Two-electron density-matrix bounds for BeCl at 2.7 Å, (7e, 7o)

The bond is stretched from 1.84 to 2.7 Å. H is the Coulomb Hamiltonian of 7 electrons in the 7 natural orbitals of a ²A₁ CASSCF/def2-SVP solution, with 7 inner orbitals (5 a₁, 1 b₁, 1 b₂) kept full. This finite model is defined by its integrals in double precision, and its lower bounds say nothing about the continuum.

Orbitals (C2v labels; main atomic weights; outer means beyond the valence shells):
1 (b₁), 2 (b₂): Cl 3pπ
3 (a₁): σ; Cl 3p 70%, Cl 3s 15%
4 (a₁): σ on Be; Be 2s 72%, Be 2p 19%
5 (a₁): partly outer σ
6 (b₁), 7 (b₂): outer Cl dπ

The determinant Φ with occupations |2221000⟩ and unpaired spins up lies at −473.9134 hartree. E is H's lowest doublet eigenvalue, in millihartree (mEh) from there, and −E will be called the correlation energy. How closely does each positivity condition bound E, and what does it forbid?

Energy bounds are rounded outwards (lower ones down, upper ones up). The gaps and percentages that follow come from the printed numbers, and are rounded down where marked ≥.

⟨H⟩ is linear in the one- and two-electron density matrices (the moments), so its minimum under conditions that every state obeys is a lower bound, here certified in interval arithmetic. The minimizing moments are called the optimum. With annihilators a, occupations n = a†a and their total N, ⟨B†B⟩ ≥ 0 for any linear combination B of monomials aa (D), a†a† (Q) or a†a (G). For aaa (T1) or a†aa (T2), the three-electron terms cancel in ⟨B†B + BB†⟩ ≥ 0. With S_z = S = 1/2, the sum rules are ⟨X(N↑ − 4)⟩ = ⟨X(N↓ − 3)⟩ = ⟨XS₊⟩ = 0 for X = 1 or a†a. They fix 6 ↑↑, 12 ↑↓ and 3 ↓↓ electron pairs, and 3, 12 and 6 hole pairs. The 503 distinct moments fill blocks of these sizes.
operators | A₁ | A₂ | B₁ | B₂
D, Q, ΔS_z = 0 | 17 | 8 | 12 | 12
D, Q, ΔS_z = ±1 | 5 | 4 | 6 | 6
G, ΔS_z = 0 | 34 | 16 | 24 | 24
G, ΔS_z = ±1 | 17 | 8 | 12 | 12
T1, ΔS_z = ±1/2 | 39 | 36 | 36 | 36
T1, ΔS_z = ±3/2 | 7 | 12 | 8 | 8
T2, ΔS_z = ±1/2 | 138 | 108 | 122 | 122
T2, ΔS_z = ±3/2 | 39 | 36 | 36 | 36

H couples Φ by V = 115 mEh to a function with occupations |2201200⟩ that lies Δ = 1409 above it, so those two alone reach about Δ/2 − √(V² + Δ²/4) = −9.3. Full CI (208 ²A₁ functions) gives a state Ψ with the leading weights |2221000⟩ 0.977, |2201200⟩ 0.0050, |1211110⟩ 0.0037, |2111101⟩ 0.0037, |1121011⟩ 0.0020, |0221020⟩ 0.0013 and occupations 1.990, 1.990, 1.975, 1.001, 0.021, 0.011, 0.011. Ψ proves E ≤ −45.8503 and is numerically exact, so a lower bound's gap to that is its own slack. Among cheaper upper bounds, CISD (47 functions) gives −44.90, CISDT (123 functions) gives −44.99 and CISDTQ (185 functions) gives −45.8452, with excitations counted by orbital occupations.

In the ladder, Pauli caps each spin orbital at one electron. An eigenvalue is the least value of a condition's mean square over B with coefficients of norm 1, and the last column has those below −10⁻⁵ of the next two conditions, at each optimum.
conditions | E ≥ | gap | gap over −E | seconds | eigenvalues
D | −1719 | 1673.1497 | 3649% | 0.1 | Q −2.5, G −8.9
D+Pauli | −1087 | 1041.1497 | 2271% | 0.1 | Q −1.0, G −3.2
DQ | −230.6 | 184.7497 | 403% | 0.1 | G −0.54, T1 −0.11
DG | −53.28 | 7.4297 | 16% | 0.2 | Q −0.011, T1 −0.011
DQG | −50.00 | 4.1497 | 9.1% | 0.3 | T1 −0.0035, T2 −0.0048
DQG+T1 | −46.774 | 0.9237 | 2.0% | 0.5 | T2 −0.00063
DQG+T2 | −45.8901 | 0.0398 | 0.087% | 2.2 | –
DQG+T1+T2 | −45.8896 | 0.0393 | 0.086% | 2.6 | –

D alone lets orbital 4 [σ on Be] hold 3.42 electrons, and Pauli closes 38% of the D gap.

The D+Pauli optimum violates Q, for example on orbital 4 [σ on Be]. For B = a†₄↑a†₄↓, B†B = (1−n₄↑)(1−n₄↓) = 1 − n₄↑ − n₄↓ + n₄↑n₄↓ has the mean 0.001 in Ψ, but −0.943 in that optimum. In all, Q closes 82% of the D+Pauli gap. Imposing this inequality alone gives E ≥ −889, or 23% of the gain from Q.

The DQ optimum violates G, for example on orbital 3 [σ]. For B = a†₃↑a₃↓, B†B = (1−n₃↑)n₃↓ = n₃↓ − n₃↑n₃↓ has the mean 0.004 in Ψ, but −0.022 in that optimum. In all, G closes 98% of the DQ gap. Imposing this inequality alone gives E ≥ −227.2, or 1.9% of the gain from G.

The DG optimum violates Q, for example on orbitals 1 [Cl 3pπ] and 6 [outer Cl dπ]. Take B₁ = a†₆↑a†₆↓ and B₂ = a†₁↑a†₁↓.
rounded mean of | Ψ | DG
B₁†B₁ = (1−n₆↑)(1−n₆↓) = 1 − n₆↑ − n₆↓ + n₆↑n₆↓ | 0.9914 | 0.9913
B₂†B₂ = (1−n₁↑)(1−n₁↓) = 1 − n₁↑ − n₁↓ + n₁↑n₁↓ | 0.0017 | 0.0016
B₁†B₂ = a₆↓a₆↑a†₁↑a†₁↓ = a†₁↑a†₁↓a₆↓a₆↑ | −0.0373 | −0.0520
In the last column the cross term's size exceeds the Cauchy–Schwarz limit √(0.9913×0.0016) = 0.0398. For B = B₁ + 14B₂, ⟨B†B⟩ = 0.9913 + 196×0.0016 − 28×0.0520 = −0.1511, against 0.2802 in Ψ. In all, Q closes 44% of the DG gap. Imposing this 2×2 block alone gains next to nothing. All of Q on these 2 orbitals gains next to nothing.

The DQG optimum violates T1, for example on orbitals 1, 2 [Cl 3pπ] and 6, 7 [outer Cl dπ]. Take B₁ = a₆↑a₂↓a₂↑ and B₂ = a₇↓a₂↑a₁↑ (braces are anticommutators).
rounded mean of | Ψ | DQG
{B₁†, B₁} = n₂↑n₂↓n₆↑ + (1−n₂↑)(1−n₂↓)(1−n₆↑) = 1 − n₂↑ − n₂↓ − n₆↑ + n₂↑n₂↓ + n₂↑n₆↑ + n₂↓n₆↑ | 0.0061 | 0.0056
{B₂†, B₂} = n₁↑n₂↑n₇↓ + (1−n₁↑)(1−n₂↑)(1−n₇↓) | 0.0036 | 0.0009
{B₁†, B₂} = −[n₂↑ + (1−n₂↑)]a†₂↓a†₆↑a₇↓a₁↑ = −a†₂↓a†₆↑a₇↓a₁↑ | −0.0034 | −0.0040
In the last column the cross term's size exceeds the Cauchy–Schwarz limit √(0.0056×0.0009) = 0.0022. For B = B₁ + 2B₂, ⟨B†B + BB†⟩ = 0.0056 + 4×0.0009 − 4×0.0040 = −0.0068, against 0.0069 in Ψ. In all, T1 closes 78% of the DQG gap. Imposing this 2×2 block alone gives E ≥ −49.88, or 3.7% of the gain from T1. All of T1 on these 4 orbitals gives E ≥ −49.36, or 20% of that gain.

The DQG optimum violates T2, for example on orbitals 1 [Cl 3pπ], 3 [σ], 5 [partly outer σ] and 6 [outer Cl dπ]. Take B₁ = a†₆↑a₆↓a₃↓ and B₂ = a†₅↑a₆↓a₁↓.
rounded mean of | Ψ | DQG
{B₁†, B₁} = n₃↓(1−n₆↑)n₆↓ + (1−n₃↓)n₆↑(1−n₆↓) = n₆↑ − n₃↓n₆↑ + n₃↓n₆↓ − n₆↑n₆↓ | 0.0032 | 0.0022
{B₂†, B₂} = n₁↓(1−n₅↑)n₆↓ + (1−n₁↓)n₅↑(1−n₆↓) | 0.0012 | −0.0002
{B₁†, B₂} = −[n₆↓ + (1−n₆↓)]a†₃↓a†₅↑a₆↑a₁↓ = −a†₃↓a†₅↑a₆↑a₁↓ | 0.0015 | 0.0022
The last column's −0.0002 for B₂ is already impossible, and the cross term makes it worse. For B = B₁ − B₂, ⟨B†B + BB†⟩ = 0.0022 − 0.0002 − 2×0.0022 = −0.0024, against 0.0014 in Ψ. In all, T2 closes 99.0% of the DQG gap. Imposing this 2×2 block alone gives E ≥ −49.85, or 3.6% of the gain from T2. All of T2 on these 4 orbitals gives E ≥ −49.13, or 21% of that gain.

The DQG+T1 optimum violates T2, for example on orbitals 3 [σ], 4 [σ on Be] and 5 [partly outer σ]. Take B₁ = a†₅↑a₅↓a₄↓, B₂ = a†₄↑a₅↓a₃↓ and B₃ = a†₃↑a₅↓a₃↓.
rounded mean of | Ψ | DQG+T1
{B₁†, B₁} = n₄↓(1−n₅↑)n₅↓ + (1−n₄↓)n₅↑(1−n₅↓) = n₅↑ − n₄↓n₅↑ + n₄↓n₅↓ − n₅↑n₅↓ | 0.00407 | 0.00405
{B₂†, B₂} = n₃↓(1−n₄↑)n₅↓ + (1−n₃↓)n₄↑(1−n₅↓) | 0.00368 | 0.00357
{B₃†, B₃} = (1−n₃↑)n₃↓n₅↓ + n₃↑(1−n₃↓)(1−n₅↓) | 0.00119 | 0.00072
{B₁†, B₂} = [n₅↓ + (1−n₅↓)]a†₄↑a†₄↓a₅↑a₃↓ = a†₄↑a†₄↓a₅↑a₃↓ | 0.00041 | 0.00043
{B₁†, B₃} = [n₅↓ + (1−n₅↓)]a†₃↑a†₄↓a₅↑a₃↓ = a†₃↑a†₄↓a₅↑a₃↓ | −0.00155 | −0.00157
{B₂†, B₃} = −[n₃↓n₅↓ − (1−n₃↓)(1−n₅↓)]a†₃↑a₄↑ = (1 − n₃↓ − n₅↓)a†₃↑a₄↑ | 0.00115 | 0.00127
For B = B₁ − B₂ + 2B₃, the last column gives ⟨B†B + BB†⟩ = 0.00405 + 0.00357 + 4×0.00072 − 2×0.00043 − 4×0.00157 − 4×0.00127 = −0.00172, against 0.00089 in Ψ. In all, T2 closes 96% of the DQG+T1 gap. Imposing this 3×3 block alone gives E ≥ −46.752, or 2.5% of the gain from T2. All of T2 on these 3 orbitals gives E ≥ −46.711, or 7.1% of that gain.

The optima's moments, here and above, are uncertified. In this selection, n with no arrow counts both spins, and S is an orbital's spin.
rounded mean of | Ψ | DQG+T1+T2 | DQG+T1 | DQG | DQ
n₁, n₂ | 1.990 | 1.990 | 1.989 | 1.987 | 1.912
n₃ | 1.975 | 1.975 | 1.974 | 1.975 | 1.913
n₄ | 1.001 | 1.001 | 1.003 | 1.003 | 1.028
n₅ | 0.021 | 0.021 | 0.022 | 0.024 | 0.082
n₆, n₇ | 0.011 | 0.011 | 0.011 | 0.012 | 0.077
a†₅↑a†₅↓a₃↓a₃↑ | −0.070 | −0.070 | −0.070 | −0.067 | −0.201
a†₆↑a†₆↓a₁↓a₁↑ | −0.037 | −0.037 | −0.038 | −0.044 | −0.192
a†₆↑a†₆↓a₃↓a₃↑ | −0.029 | −0.029 | −0.032 | −0.041 | −0.090
S₃·S₅ | −0.005 | −0.005 | −0.005 | −0.005 | 0.000
S₁·S₆ | −0.005 | −0.004 | −0.005 | −0.004 | 0.001

So −45.8896 ≤ E ≤ −45.8503. CISD provably holds at least 44.90/50.00 ≥ 89.8% of the correlation energy by DQG, and 44.90/45.8896 ≥ 97.8% by DQG+T1+T2.